TM gap above band 3 of a hexagonal photonic crystal of round rods, with plane group p3m1

Light in the plane of an infinite crystal obeys −∇²E = (2πν)² εE, for the field perpendicular to the plane, where ν is 1 over the vacuum wavelength. The cell is spanned by two unit vectors 120° apart. With centres in fractional coordinates, ε = 4 in discs of radius 0.11 centred at (0.2, 0.4), (0.2, 0.8) and (0.6, 0.8); and ε = 1 elsewhere. Bound max ν₃(k) and min ν₄(k) over the Brillouin zone.

Bounds, including that on |k|, are rounded outwards (lower ones down, upper ones up). So are the percentages that bound gap/midgap, which come from the printed bounds on ν.

Wave vectors are listed in the reciprocal basis, so exp(2πi G·r) is periodic for integers G = (h, j), and |G|² = (4/3)[h² + hj + j²]. The discs fill f = 3×π×0.11²/(√3/2) ≈ 0.1317 of the cell. So ε has mean 1.395 and Fourier coefficients 3 × f F S, where F = 2J₁(x)/x at x = 2π|G| × radius, and S is the mean of exp(−2πi G·r) over the centres. These are the first few, with each entry calculated from unrounded values:

G | G² | x | F | S | coefficient
(1, 0) | 4/3 | 0.80 | 0.922 | −0.064 − 0.438i | −0.023 − 0.160i
(1, 1) | 4 | 1.38 | 0.779 | −0.206 | −0.063
(2, 0) | 16/3 | 1.60 | 0.714 | −0.436 − 0.709i | −0.123 − 0.200i
(2, 1) | 28/3 | 2.11 | 0.537 | 0.539 | 0.114
(3, 0) | 12 | 2.39 | 0.436 | −0.436 + 0.709i | −0.075 + 0.122i
(2, 2) | 16 | 2.76 | 0.305 | 0.539 | 0.065
(3, 1) | 52/3 | 2.88 | 0.266 | −0.206 | −0.022

Write [g] for a function's matrix in the kept plane waves. Ritz's method, with [ε], gives upper bounds. By Cauchy–Schwarz, multiplication by a positive g is at least the operator that is [1/g]⁻¹ on those waves and 0 on the rest. Apply that to g = c − ε, with a constant c > 4. The omitted waves then decouple and see ε = c. So replacing [ε] by c − [1/g]⁻¹ gives lower bounds, so long as each omitted wave has |k + G|² ≥ cν².

Symmetry and time reversal leave 1/12 of the zone, a triangle with corners Γ = (0, 0), M = (1/2, 0) and K = (1/3, 1/3). There |k| ≤ 0.667, so c = (least omitted |G| − 0.667)²/1.03², rounded down, serves up to ν = 1.03. Where a coarse search puts the edges:

waves | next G² | c | ν₃ at Γ | ν₄ at M | time
13 | 16/3 | 2.54 | ≤ 0.825, no lower bound | ≤ 0.893, no lower bound | 3 ms
43 | 52/3 | 11.5 | [0.794, 0.809] | [0.8741, 0.8819] | 10 ms
121 | 48 | 36.9 | [0.8040, 0.8062] | [0.87930, 0.88027] | 56 ms
349 | 388/3 | 108 | [0.80541, 0.80581] | [0.87992, 0.88011] | 0.8 s

With 349 waves, the symmetry points and corners have:

k | vacuum ν² | ν₃ | ν₄
Γ | 0, 4/3 (×6) | [0.805, 0.806] | [0.963, 0.965]
M | 1/3 (×2), 1 (×2) | [0.767, 0.769] | [0.879, 0.881]
K | 4/9 (×3), 16/9 (×3) | [0.609, 0.610] | [0.956, 0.958]

The quadratic form is convex in k. So on a triangle, the top Ritz value in the centre's three lowest states is greatest at a corner, and bounds ν₃ from above. Five triangles give ν₃ ≤ 0.8229:

corners | its ν there
Γ, (1/8, 0), (1/12, 1/12) | 0.8229, 0.8022, 0.7999
(1/12, 1/12), (1/4, 0), (1/6, 1/6) | 0.8028, 0.7995, 0.7568
(1/8, 0), (1/4, 0), (1/12, 1/12) | 0.8023, 0.7900, 0.8011
(1/6, 1/6), M, K | 0.7563, 0.8069, 0.6166
(1/4, 0), M, (1/6, 1/6) | 0.7985, 0.7805, 0.7580

For ν₄, take the lower-bound form, replace it by its tangent in k at the centre, and add a large penalty, of rank three, on its own three lowest states there. The least eigenvalue is then at most ν₄², and concave in k, so it's least at a corner. Five triangles give ν₄ ≥ 0.8498:

corners | its ν there
Γ, (1/4, 0), (1/6, 1/6) | 0.9286, 0.9101, 0.9084
(1/6, 1/6), (1/3, 1/12), K | 0.9225, 0.8961, 0.9394
(1/4, 0), M, (1/6, 1/6) | 0.9064, 0.8498, 0.9188
(1/3, 1/12), (5/12, 1/6), K | 0.8909, 0.9281, 0.9477
(1/3, 1/12), M, (5/12, 1/6) | 0.9018, 0.8603, 0.9201

Now bisect the worst cell repeatedly, each half keeping its parent's bound if that is better.

triangles | max ν₃ ≤ | min ν₄ ≥ | gap/midgap ≥ | time
1 + 1 | 0.9314 | 0.8358 | not proved | 0.3 s
5 + 5 | 0.8229 | 0.8498 | 3.2% | 1.7 s
20 + 20 | 0.8059 | 0.8795 | 8.7% | 6.8 s
20 + 80 | 0.8059 | 0.8799 | 8.7% | 23 s

So 0.8059 < ν < 0.8799 has no TM mode. Conversely ν₃ ≥ 0.80541 at Γ and ν₄ ≤ 0.88011 at M, which encloses both edges and limits the ratio to 8.9%. Before rounding, the cutoff's uncertainty in those two levels makes up nearly all of the enclosures' combined width. Those two Ritz states hold 75% and 26% of their electric energy where ε = 4.

TE modes fill this gap: band 3 runs from below 0.631 at K to above 1.024 at Γ.

With 151 waves and other sizes:

radius | max ν₃ | min ν₄
0.095 | [0.850, 0.854] | [0.900, 0.902]
0.105 | [0.818, 0.822] | [0.885, 0.888]
0.115 | [0.789, 0.793] | [0.872, 0.874]
0.125 | [0.764, 0.767] | [0.857, 0.860]

Raising ε anywhere lowers every frequency, so 0.854 < ν < 0.857 stays free of TM modes even if each radius errs independently by up to 0.015.